The order of the low levels of CHeH⁷⁺ (line with spacings R and 2R, R = 0.8 bohr)

Two electrons move in the continuum around fixed nuclei: C, He and H lie on a line in that order, with spacings R and 2R, where R = 0.8. In atomic units Ĥ = h₁ + h₂ + 1/r₁₂, with h = −∇²/2 − 6/r_C − 2/r_He − 1/r_H. Energies omit the nuclear repulsion, 12/0.8 + 2/1.6 + 6/2.4 = 18.75. The point group is C∞v, of whose rotations about the z axis only multiples of 45° are used to sort the states. Levels are numbered 1¹Σ⁺, 2¹Σ⁺, … in each sector. How much of their order can be proved?

Bounds are rounded outwards (lower ones down, upper ones up). Gaps come from the printed numbers.

The states of h below −3 are counted by the eigenvalues above 1 of its Birman–Schwinger kernel. Expanding that in 1518 Sturmians, with a bound on the rest, shows that eigenvalue number 16 is at most 0.931, so there are only 15: 7×σ + 3×π + δ. Gaussian orbitals |i⟩ approximate those, and 3×π + 6×σ + δ more allow for correlation. Bounds on their residuals prove h ≥ Σ eᵢ|i⟩⟨i| − 3(1 − P), where P projects on all 29. These are the main ones used below, with their radius about the centre of charge, their mean inverse distance from each kind of centre (which shows where they sit) and their e:

orbital | √⟨r²⟩ | ⟨1/r_C⟩ | ⟨1/r_He⟩ | ⟨1/r_H⟩ | e
1σ | 0.520 | 5.99 | 1.27 | 0.42 | −20.943
2σ | 0.625 | 1.60 | 2.60 | 0.57 | −9.184
1π | 0.887 | 1.60 | 1.12 | 0.43 | −7.003
3σ | 1.20 | 1.59 | 0.79 | 0.36 | −6.370
4σ | 1.3 | 0.98 | 1.15 | 0.90 | −4.793
5σ | 1.6 | 0.83 | 1.08 | 0.54 | −4.190
2π | 1.4 | 0.88 | 0.95 | 0.54 | −4.138

Without repulsion a configuration has its bare energy, the sum of its e. A state with an electron outside P is only known to lie above −20.943 − 3 = −23.943, a ceiling on every bound from these orbitals. Bazley's projection restores part of the repulsion: by Cauchy–Schwarz, 1/r₁₂ is at least the operator that is (Q r₁₂ Q)⁻¹ on a set Q of configurations and 0 elsewhere, so that replacement lowers every level. Here Q holds all 841 products, and the true Ĥ in the same space gives upper bounds (14 s). Each gap is relative to the level's distance below the one-electron ion at −20.940.

level | leading configuration (uncertified) | its bare energy | lower | upper | gap
1¹Σ⁺ | (1σ)² 99% | −20.943 − 20.943 = −41.886 | −38.562 | −38.290 | 1.6%
1³Σ⁺ | 1σ 2σ 99% | −20.943 − 9.184 = −30.127 | −28.831 | −28.815 | 0.20%
2¹Σ⁺ | 1σ 2σ 98% | −20.943 − 9.184 = −30.127 | −28.647 | −28.589 | 0.76%
1³Π | 1σ 1π 98% | −20.943 − 7.003 = −27.946 | −26.592 | −26.571 | 0.37%
1¹Π | 1σ 1π 97% | −20.943 − 7.003 = −27.946 | −26.456 | −26.405 | 0.93%
2³Σ⁺ | 1σ 3σ 98% | −20.943 − 6.370 = −27.313 | −26.109 | −26.094 | 0.29%
3¹Σ⁺ | 1σ 3σ 96% | −20.943 − 6.370 = −27.313 | −25.946 | −25.896 | 1.0%
3³Σ⁺ | 1σ 4σ 91% | −20.943 − 4.793 = −25.736 | −24.959 | −24.944 | 0.37%
4¹Σ⁺ | 1σ 4σ 88% | −20.943 − 4.793 = −25.736 | −24.903 | −24.872 | 0.79%
4³Σ⁺ | 1σ 5σ 93% | −20.943 − 4.190 = −25.133 | −24.340 | −24.300 | 1.2%
5¹Σ⁺ | 1σ 5σ 93% | −20.943 − 4.190 = −25.133 | −24.326 | −24.280 | 1.4%
2³Π | 1σ 2π 99% | −20.943 − 4.138 = −25.081 | −24.283 | −24.231 | 1.6%
2¹Π | 1σ 2π 98% | −20.943 − 4.138 = −25.081 | −24.262 | −24.196 | 2.0%

The same calculation puts every other level at −23.943 or above, so exactly 5·1 + 2·2 + 4·3 + 2·6 = 33 states lie lower, counting each level's spin and spatial degeneracy. The proved order is 1¹Σ⁺ < 1³Σ⁺ < 2¹Σ⁺ < 1³Π < 1¹Π < 2³Σ⁺ < 3¹Σ⁺ < 3³Σ⁺ < 4¹Σ⁺ < {4³Σ⁺, 5¹Σ⁺, 2³Π, 2¹Π}, with chains of overlapping enclosures in braces. Within braces, 4³Σ⁺ lies below 2³Π and 2¹Π; 5¹Σ⁺ lies below 2¹Π.

Separate Temple–Lehmann bounds with correlated Gaussians narrow 1¹Σ⁺ to [−38.3000936, −38.3000678], 1³Σ⁺ to [−28.816529, −28.816304], 2¹Σ⁺ to [−28.59442, −28.59362] and 1³Π to [−26.57874, −26.57405].

Where one configuration makes up at least half of both a triplet and a singlet of the same symmetry, the best of these enclosures test Hund's rule. The means are those of the pure configuration in each spin:

configuration | levels | ⟨r₁₂⟩ | ⟨1/r₁₂⟩ | singlet − triplet | lower level
1σ 2σ | 1³Σ⁺, 2¹Σ⁺ | 0.864, 0.822 | 1.34, 1.61 | [0.221884, 0.222909] | triplet
1σ 1π | 1³Π, 1¹Π | 0.839, 0.789 | 1.43, 1.67 | [0.11805, 0.17374] | triplet
1σ 3σ | 2³Σ⁺, 3¹Σ⁺ | 0.944, 0.918 | 1.26, 1.53 | [0.148, 0.213] | triplet
1σ 4σ | 3³Σ⁺, 4¹Σ⁺ | 1.49, 1.48 | 0.875, 0.980 | [0.041, 0.087] | triplet
1σ 5σ | 4³Σ⁺, 5¹Σ⁺ | 1.53, 1.52 | 0.803, 0.824 | [−0.026, 0.060] | undecided
1σ 2π | 2³Π, 2¹Π | 1.42, 1.41 | 0.857, 0.893 | [−0.031, 0.087] | undecided